Testing ten moments of four fermion modes

The c are fermion operators, and n = c†c. Does any state have these means?
  (a) ⟨n₁⟩ = 0.2, ⟨n₄⟩ = 0.9, ⟨n₁n₂⟩ = 0.1, ⟨n₁n₄⟩ = 0.16, ⟨n₃n₄⟩ = 0.64, ⟨c†₁c₂⟩ = 0.08, ⟨c†₁c₄⟩ = 0.06, ⟨c†₃c₄⟩ = −0.18, ⟨n₄c†₁c₃⟩ = 0.32, ⟨c†₁c†₃c₄c₂⟩ = 0.1
  (b) ⟨n₁⟩ = 0.95, ⟨n₄⟩ = 0.15, ⟨n₁n₂⟩ = 0.8, ⟨n₁n₄⟩ = 0.05, ⟨n₃n₄⟩ = 0.05, ⟨c†₁c₂⟩ = −0.15, ⟨c†₁c₄⟩ = 0.2, ⟨c†₃c₄⟩ = −0.25, ⟨n₄c†₁c₃⟩ = −0.05, ⟨c†₁c†₃c₄c₂⟩ = 0
  (c) ⟨n₁⟩ = 1, ⟨n₄⟩ = 0.3, ⟨n₁n₂⟩ = 0.1, ⟨n₁n₄⟩ = 0.1, ⟨n₃n₄⟩ = 0.1, ⟨c†₁c₂⟩ = −0.3, ⟨c†₁c₄⟩ = −0.4, ⟨c†₃c₄⟩ = 0, ⟨n₄c†₁c₃⟩ = −0.2, ⟨c†₁c†₃c₄c₂⟩ = 0
  (d) ⟨n₁⟩ = 0.85, ⟨n₄⟩ = 0.9, ⟨n₁n₂⟩ = 0, ⟨n₁n₄⟩ = 0.8, ⟨n₃n₄⟩ = 0.05, ⟨c†₁c₂⟩ = −0.15, ⟨c†₁c₄⟩ = −0.05, ⟨c†₃c₄⟩ = 0.15, ⟨n₄c†₁c₃⟩ = 0.2, ⟨c†₁c†₃c₄c₂⟩ = −0.05

(a) For A = x₁ + x₂·c†₁c₄ + x₃·c†₂c₁ + x₄·c†₃c₄ with real x, every state has ⟨A†A⟩ = xᵀMx ≥ 0 (the G condition). Here Mᵢⱼ is the real part of ⟨Oᵢ†Oⱼ⟩, for the operators O in A. The given means are real, so the adjoint of each operator has the same mean:
  M₁₁ = 1; M₁₂ = ⟨c†₁c₄⟩; M₁₃ = ⟨c†₁c₂⟩; M₁₄ = ⟨c†₃c₄⟩
  M₂₂ = ⟨n₄⟩ − ⟨n₁n₄⟩; M₂₃ = 0; M₂₄ = −⟨n₄c†₁c₃⟩
  M₃₃ = ⟨n₁⟩ − ⟨n₁n₂⟩; M₃₄ = ⟨c†₁c†₃c₄c₂⟩
  M₄₄ = ⟨n₄⟩ − ⟨n₃n₄⟩
With the given numbers, M = [[1, 0.06, 0.08, −0.18], [0.06, 0.74, 0, −0.32], [0.08, 0, 0.1, 0.1], [−0.18, −0.32, 0.1, 0.26]]. No principal 2 × 2 minor is negative. Completing squares,
  50xᵀMx = (1/5)(4x₁ + 5x₃ + 5x₄)² + (1/8)(−13x₁ − 16x₂ + 8x₄)² + (1/5)(−23x₁ + 5x₂)² − (641/8)x₁².

The squared forms are independent, so a negative coefficient makes xᵀMx negative for some x, and no state has these means. For example, A = 1 + c†₁c₄ − 3c†₂c₁ + 3c†₃c₄ demands 1 + 9⟨n₁⟩ + 10⟨n₄⟩ − 6⟨c†₁c₂⟩ + 2⟨c†₁c₄⟩ + 6⟨c†₃c₄⟩ − 9⟨n₁n₂⟩ − ⟨n₁n₄⟩ − 9⟨n₃n₄⟩ − 6⟨n₄c†₁c₃⟩ − 18⟨c†₁c†₃c₄c₂⟩ ≥ 0, but 1 + 9·0.2 + 10·0.9 − 6·0.08 + 2·0.06 + 6·(−0.18) − 9·0.1 − 0.16 − 9·0.64 − 6·0.32 − 18·0.1 = −0.18.

(b) With the given numbers, M = [[1, 0.2, −0.15, −0.25], [0.2, 0.1, 0, 0.05], [−0.15, 0, 0.15, 0], [−0.25, 0.05, 0, 0.1]]. Completing squares,
  20xᵀMx = 3(−x₁ + x₃)² + (1/2)(4x₁ + 2x₂ + x₄)² + (1/6)(−14x₁ + 3x₄)² − (71/3)x₁².

No state has these means: A = 1 − c†₁c₄ + 2c†₃c₄ demands 1 + 5⟨n₄⟩ − 2⟨c†₁c₄⟩ + 4⟨c†₃c₄⟩ − ⟨n₁n₄⟩ − 4⟨n₃n₄⟩ + 4⟨n₄c†₁c₃⟩ ≥ 0, but 1 + 5·0.15 − 2·0.2 + 4·(−0.25) − 0.05 − 4·0.05 + 4·(−0.05) = −0.1.

(c) With the given numbers, M = [[1, −0.4, −0.3, 0], [−0.4, 0.2, 0, 0.2], [−0.3, 0, 0.9, 0], [0, 0.2, 0, 0.2]]. Completing squares,
  10xᵀMx = 2(x₂ + x₄)² + (−x₁ + 3x₃)² + (1/9)(9x₁ − 4x₂)² − (16/9)x₂².

No state has these means: A = 1 + 2c†₁c₄ − c†₃c₄ demands 1 + 5⟨n₄⟩ + 4⟨c†₁c₄⟩ − 2⟨c†₃c₄⟩ − 4⟨n₁n₄⟩ − ⟨n₃n₄⟩ + 4⟨n₄c†₁c₃⟩ ≥ 0, but 1 + 5·0.3 + 4·(−0.4) − 4·0.1 − 0.1 + 4·(−0.2) = −0.4.

(d) With the given numbers, M = [[1, −0.05, −0.15, 0.15], [−0.05, 0.1, 0, −0.2], [−0.15, 0, 0.85, −0.05], [0.15, −0.2, −0.05, 0.85]]. Completing squares,
  20xᵀMx = (1/2)(−x₁ + 2x₂ − 4x₄)² + (1/9)(x₁ − x₃ + 9x₄)² + (1/342)(−13x₁ + 76x₃)² + (359/19)x₁².

No square has a negative coefficient, which proves nothing by itself. But the means are those of |1010⟩ + 4|1001⟩ + |0110⟩ − |0101⟩ + |0011⟩ (created in the order of the modes), of squared norm 20.